Ground-state bootstrap of a soft mode with three components

On the whole of ℝ³, with ħ = 1, H = ½(p_x² + p_y² + p_z²) + V and
  V = 0.25(x² + y² + z²) + (x² + y² + z²)² − 2(x²y² + x²z² + y²z²) + xyz.
Bound the ground energy E₀ on both sides.

Bounds, including derived ones, are rounded outwards (lower ones down, upper ones up). Widths and growth factors come from the printed numbers, and keep two significant digits.

Expanded, V = x⁴ + y⁴ + z⁴ + xyz + 0.25x² + 0.25y² + 0.25z². The ground state is invariant under (y, z) → (−y, −z), (x, z) → (−x, −z), (y, z) → (z, y) and (x, y) → (y, x). The partial derivatives of V are
  V_x = 4x³ + yz + 0.5x
  V_y = 4y³ + xz + 0.5y
  V_z = 4z³ + xy + 0.5z
Stationarity, ⟨[H, O]⟩ = 0, gives
  O = xp_x: ⟨p_x²⟩ = 4⟨x⁴⟩ + ⟨xyz⟩ + 0.5⟨x²⟩
So E₀ = ⟨ε⟩, with ε = 3x⁴ + 3y⁴ + 3z⁴ + 2.5xyz + 0.5x² + 0.5y² + 0.5z².

Every state has ⟨O†O⟩ ≥ 0, and the ground state also has ⟨O†[H, O]⟩ ≥ 0, as O cannot lower its energy. For O = ∂_x + W, with a polynomial W, these are ⟨P⟩ ≥ 0 and ⟨N⟩ ≥ 0, where
  P = xV_x + W² − W_x, N = ½V_xx − 2WV_x + 0.5|∇W|², and likewise in the other variables.

From below:
  O = ∂_x + 1.4x + 0.2yz: P₁ = 4x⁴ + 0.04y²z² + 1.56xyz + 2.46x² − 1.4
  O = ∂_y + 1.4y + 0.2xz: P₂ = 0.04x²z² + 4y⁴ + 1.56xyz + 2.46y² − 1.4
  O = ∂_z + 1.4z + 0.2xy: P₃ = 0.04x²y² + 4z⁴ + 1.56xyz + 2.46z² − 1.4
  ε − 0.5P₁ − 0.5P₂ − 0.5P₃ = x⁴ − 0.02x²y² − 0.02x²z² + y⁴ − 0.02y²z² + z⁴ + 0.16xyz − 0.73x² − 0.73y² − 0.73z² + 2.1
This equals 1.63 + Σ vᵀGv, where the positive pivots of G's Gaussian elimination show that it is a sum of squares:
  v = (z², y², x², 1), G = [1, −0.075, −0.01, −0.365; −0.075, 1, −0.01, −0.365; −0.01, −0.01, 1, −0.392; −0.365, −0.365, −0.392, 0.47], pivots ≈ 1.0, 0.99, 1.0, 0.022
  v = (yz, x), G = [0.13, 0.08; 0.08, 0.054], pivots ≈ 0.13, 0.0048
Hence E₀ ≥ 1.63.

From above:
  O = ∂_x + 2.8x: N₄ = −22.4x⁴ − 5.6xyz + 3.2x² + 4.17
  O = ∂_y + 2.8y: N₅ = −22.4y⁴ − 5.6xyz + 3.2y² + 4.17
  O = ∂_z + 2.8z: N₆ = −22.4z⁴ − 5.6xyz + 3.2z² + 4.17
  −ε − 0.2N₄ − 0.2N₅ − 0.2N₆ = 1.48x⁴ + 1.48y⁴ + 1.48z⁴ + 0.86xyz − 1.14x² − 1.14y² − 1.14z² − 2.502
This equals −3.45 + Σ vᵀGv:
  v = (z², y², x², 1), G = [1.48, −0.31, 0, −0.57; −0.31, 1.48, 0, −0.57; 0, 0, 1.48, −0.72; −0.57, −0.57, −0.72, 0.948], pivots ≈ 1.5, 1.4, 1.5, 0.042
  v = (yz, x), G = [0.62, 0.43; 0.43, 0.3], pivots ≈ 0.62, 0.0018
Hence E₀ ≤ 3.45.

Give weight 1 to x, y and z and weight 2 to each momentum. Both conditions, for all O up to a total weight, and stationarity, for products of two such O, form a semidefinite program in the moments. Its least and greatest ⟨H⟩ bound E₀, and its duals are checked exactly. The width between the bounds is relative to the zero-point energy, E₀ − min V ≈ 2.21.

constraints | free moments | lower | upper | width | seconds
⟨V⟩ with position moments only | 4 | −0.0001 | none | — | 0.02
weight 2, without ⟨O†[H, O]⟩ ≥ 0 | 4 | 1.68 | none | — | 0.02
weight 2 (13 operators) | 5 | 1.68 | 3.28 | 0.72 | 0.03
weight 3 (32 operators) | 12 | 2.2045 | 2.271 | 0.030 | 0.09
weight 4 (71 operators) | 21 | 2.209601 | 2.21057 | 4.4×10⁻⁴ | 0.2
weight 5 (140 operators) | 38 | 2.20963337 | 2.2096353 | 8.7×10⁻⁷ | 0.7
weight 6 (259 operators) | 61 | 2.20963356 | 2.20963358 | 9.0×10⁻⁹ | 3

Trial states give E₀ ≤ 2.2133 (Hartree product) and E₀ ≤ 2.20963358 (24 oscillator states a variable). The bootstrap's upper bound passes the first at weight 4.

With constraints left out at weight 4, each bound's distance from the opposite end of the best interval, [2.20963356, 2.20963358], grows by the factor in brackets:

restriction | lower | upper
momenta appear in no product | 2.196 (×420) | 3.15 (×1000)
no O above weight 2 mixes variables | 2.20923 (×12) | 2.237 (×29)
no O above weight 2 mixes three variables | 2.209592 (×1.3) | 2.2114 (×1.9)
⟨O†O⟩ only without momenta | 1.77 (×13000) | 2.37 (×170)
⟨O†O⟩ only to weight 3 | 2.2050 (×140) | 2.230 (×22)

The same constraints bound other means. The further columns are uncertified.

mean of | certified at weight 4 | a loose optimum at weight 2, without ⟨O†[H, O]⟩ ≥ 0 | Hartree product state
x² | [0.27176, 0.27238] | 0.37 | 0.27
x²y² | [0.07414, 0.07466] | 0.13 | 0.074
x⁴ | [0.20214, 0.20235] | 0.13 | 0.20
p_x² | [0.93747, 0.93797] | 0.69 | 0.94

O = x − 0.09yz − 0.08x³ has zero mean, ⟨O[H, O]⟩ ≤ 0.4429 and ⟨O²⟩ ≥ 0.2427, so E₁ − E₀ ≤ 1.825 (diagonalization gives 1.819). The variance of x is at least 0.271, so the dipole sum rule makes its polarizability at least 4 × 0.271² ≥ 0.293. The harmonic approximation min V + ½Σω, with min V ≈ 0 and ω ≈ 0.71, 0.71, 0.71, gives 1.065, which is provably too low.